Weighted clusters for the spin-1/2 Heisenberg model on the square-octagon lattice, J = (1, 1)

Spins 1/2 sit on the infinite square-octagon lattice (4.8²). Its 2D cell has four sites (A1 to A4), and A4(0,−1) is A4 shifted by (0,−1) cells. Each cell's six bonds form two symmetry classes:
class 1, J₁ = 1: A1–A2, A1–A3, A2–A4, A3–A4 (making squares)
class 2, J₂ = 1: A1–A4(0,−1), A2–A3(1,0) (making dimers)
H = Σ J Sᵢ·Sⱼ counts each bond once, with ħ = 1. Bound the ground-state energy per site, e.

Bounds are rounded outwards (lower ones down, upper ones up), and a tiny safety margin can shift even round values. Unless stated otherwise, gaps and percentages come from the printed numbers.

Let c₁, c₂ be the means of ⟨S·S⟩ over each class. Then e = c₁ + 0.5 c₂. Adding angular momenta shows 2c₁ + c₂ ≥ −5/4 on a three-arm star (A1, A2, A3, A4(0,−1)). Multiplying by 0.5 gives e ≥ −0.6250.

Any state bounds e from above. These repeat a unit along the given cell vectors, perhaps with commuting or disjoint gates on top, so that interval arithmetic can evaluate them on the infinite lattice.
optimized unit | repeated by | e ≤
eight unentangled spins | (1,1) (1,−1) | −0.375 + 10⁻⁶
eight spins with 12 commuting gates exp(−iθSᶻSᶻ), one a bond, in local axes | (1,1) (1,−1) | −0.5191
one 16-site cluster | (2,0) (0,2) | −0.5285
one 16-site cluster joined by four 4-site gates | (2,0) (0,2) | −0.5466

For Anderson's cluster bound, spread one cell's total couplings, 4 for c₁ and 2 for c₂, over the matching terms in a cluster, to make an operator W. Averaged over its symmetry copies, ⟨W⟩ = 4e in the ground state, so e ≥ λ/4 for its lowest eigenvalue λ. The weights can be tuned, and other terms added with weights that cancel over equivalent places, since neither changes that average. These are six of 45 clusters tried with tuned weights, each the best trade-off of bound and simplicity in its size range, except III, picked as a weaker contrast:
I, A1 with its three neighbours: A1, A4(0,−1), A2, A3
II, a class-2 bond with its four neighbours and two further sites: A1, A4(0,−1), A2(0,−1), A2, A3(0,−1), A3, A1(0,−1), A2(−1,−1)
III, an octagon: A1, A2, A3(1,0), A1(1,0), A4(1,−1), A3(1,−1), A2(0,−1), A4(0,−1)
IV, A1 with its three neighbours and six further sites: A1, A4(0,−1), A2, A3, A4, A1(0,1), A2(−1,0), A3(1,0), A2(0,−1), A3(0,−1)
V, a class-1 square with its four neighbours and five further sites: A1, A2, A4, A3, A2(−1,0), A3(1,0), A1(0,1), A4(0,−1), A1(−1,0), A4(−1,0), A3(−1,0), A1(1,0), A4(1,0)
VI, a class-1 square with its four neighbours and eight further sites: A1, A2, A4, A3, A1(0,1), A2(−1,0), A3(1,0), A4(0,−1), A1(1,0), A1(−1,0), A2(0,1), A2(0,−1), A3(0,1), A3(0,−1), A4(1,0), A4(−1,0)

The table has certified lower bounds on e, with the number of free weights in brackets. The gap is from a row's best bound to the best trial state's energy, relative to that energy's magnitude, 0.5466.
cluster | sites | bonds by class | equal weights | tuned weights | added pair terms | added four-site terms | gap | seconds
I | 4 | 2+1 | −0.6251 | none free | none free | none free | 14% | <0.1
II | 8 | 6+2 | −0.6292 | −0.5969 (6) | −0.5825 (17) | −0.5806 (91) | 6.2% | 0.3
III | 8 | 4+4 | −0.7780 | none free | none free | none free | 42% | <0.1
IV | 10 | 6+4 | −0.6080 | −0.5847 (4) | −0.5778 (14) | −0.5777 (98) | 5.7% | 0.9
V | 13 | 10+4 | −0.6157 | −0.5773 (6) | −0.5712 (27) | not run | 4.5% | 2
VI | 16 | 12+4 | −0.5897 | −0.5745 (1) | −0.5720 (4) | not run | 4.6% | 18
On V, tuned weights close 56% of the gap from −0.6157 and added pair terms 8.8%. The 4 sites of I beat the 8 of III by 0.1529.

Number the sites of V from 1 to 13. Each row's terms share its weight evenly.
for | terms | equal weight | mean in a ground state of that W | tuned weight
c₁ | 1–2, 2–3 | 0.8 | −0.292 | 1.49
c₁ | 1–4, 3–4 | 0.8 | −0.295 | 1.51
c₁ | 5–9, 5–10 | 0.8 | −0.415 | 0.5
c₁ | 6–12, 6–13 | 0.8 | −0.426 | 0.46
c₁ | 9–11, 10–11 | 0.8 | −0.495 | 0.04
c₂ | 1–8, 3–7 | 1 | −0.564 | 0.72
c₂ | 2–6 | 0.5 | −0.366 | 0.63
c₂ | 4–5 | 0.5 | −0.353 | 0.65
Equal weights let c₁ be −0.495 on 9–11 but −0.292 on the equivalent 1–2. Tuning gives these two terms the weights 0.020 and 0.75, and both means become −0.400 in a mixture of the tuned W's lowest states. For total Sᶻ = 1/2, 3/2, 5/2, 7/2, 9/2, W's lowest levels are −2.3089, −2.3089, −2.2860, −1.9018, −1.4700, and no other sector goes below the least of them. With these rounded weights, interval Cholesky factorization proves W ≥ −2.3089, so e ≥ −0.5773.

That optimum still tells apart operators that the lattice makes equivalent. Added terms equalize the sets (a), (b) and (c) in turn, each the best of up to four tried, using seven of the 21 further free weights.
set | added terms | mean just before its turn | weight
(a) | S·S on 5–6 | 0.131 | −0.114
(a) | S·S on 7–8 | 0.228 | 0.114
(b) | S·S on 1–3 | 0.221 | −0.008
(b) | S·S on 2–4 | 0.219 | −0.155
(b) | S·S on 5–11 | 0.225 | −0.237
(b) | S·S on 9–10 | 0.250 | 0.233
(b) | S·S on 12–13 | 0.250 | 0.167
(c) | S·S on 1–11, 3–11 | 0.157 | 0.206
(c) | S·S on 2–9, 2–10 | 0.147 | −0.206
(c) | S·S on 4–12, 4–13 | 0.148 | 0
The eight earlier weights are now 1.416, 1.32, 0.686, 0.588, −0.01, 0.641, 0.67, 0.689. With this rounding, W ≥ −2.2876, so e ≥ −0.5719, a gain of 0.0054. With unrounded weights, the three steps bring 51.6%, 42.7% and 5.7% of the gain. The table's −0.5712 comes from a separate certificate, with all 27 free weights tuned to seven decimals.

The best lower bound is the table's entry for V with added pair terms, whose certificate isn't printed. So −0.5712 ≤ e ≤ −0.5466, which is 0.1716 to 0.1962 below the unentangled state's −0.375. Quantum Monte Carlo on 1024 sites at temperature 1/40 gives an uncertified −0.5534 ± 0.0001, 72% of the way from the lower bound to the upper.
uncertified mean | optimum of cluster V | best trial state | difference × coefficient in e
c₁ | −0.4000 | −0.3965 | 0.0035
c₂ | −0.3422 | −0.3004 | 0.0209
The last column adds up to 0.0244, which differs from cluster V's gap of 0.0246 owing to rounding.

Retuning cluster V, without added terms, at other values of J₂ gives these bounds, beside its uncertified means:
J₂ | e ≥ | c₁ | c₂
0.25 | −0.5033 | −0.50 | −0.06
0.5 | −0.5154 | −0.48 | −0.14
0.75 | −0.5395 | −0.45 | −0.25
1.25 | −0.6274 | −0.35 | −0.45
1.5 | −0.6881 | −0.30 | −0.52
2 | −0.8338 | −0.20 | −0.63
Used as a trial state at another J₂, the original ground state has energy e + (0.5 c₂)(J₂ − 1), which can't be below that row's bound. Since e ≤ −0.5466, J₂ = 1.5 gives c₂ ≥ (−0.6881 + 0.5466)/0.25 ≥ −0.566 and J₂ = 0.5 gives c₂ ≤ (−0.5154 + 0.5466)/(−0.25) ≤ −0.124.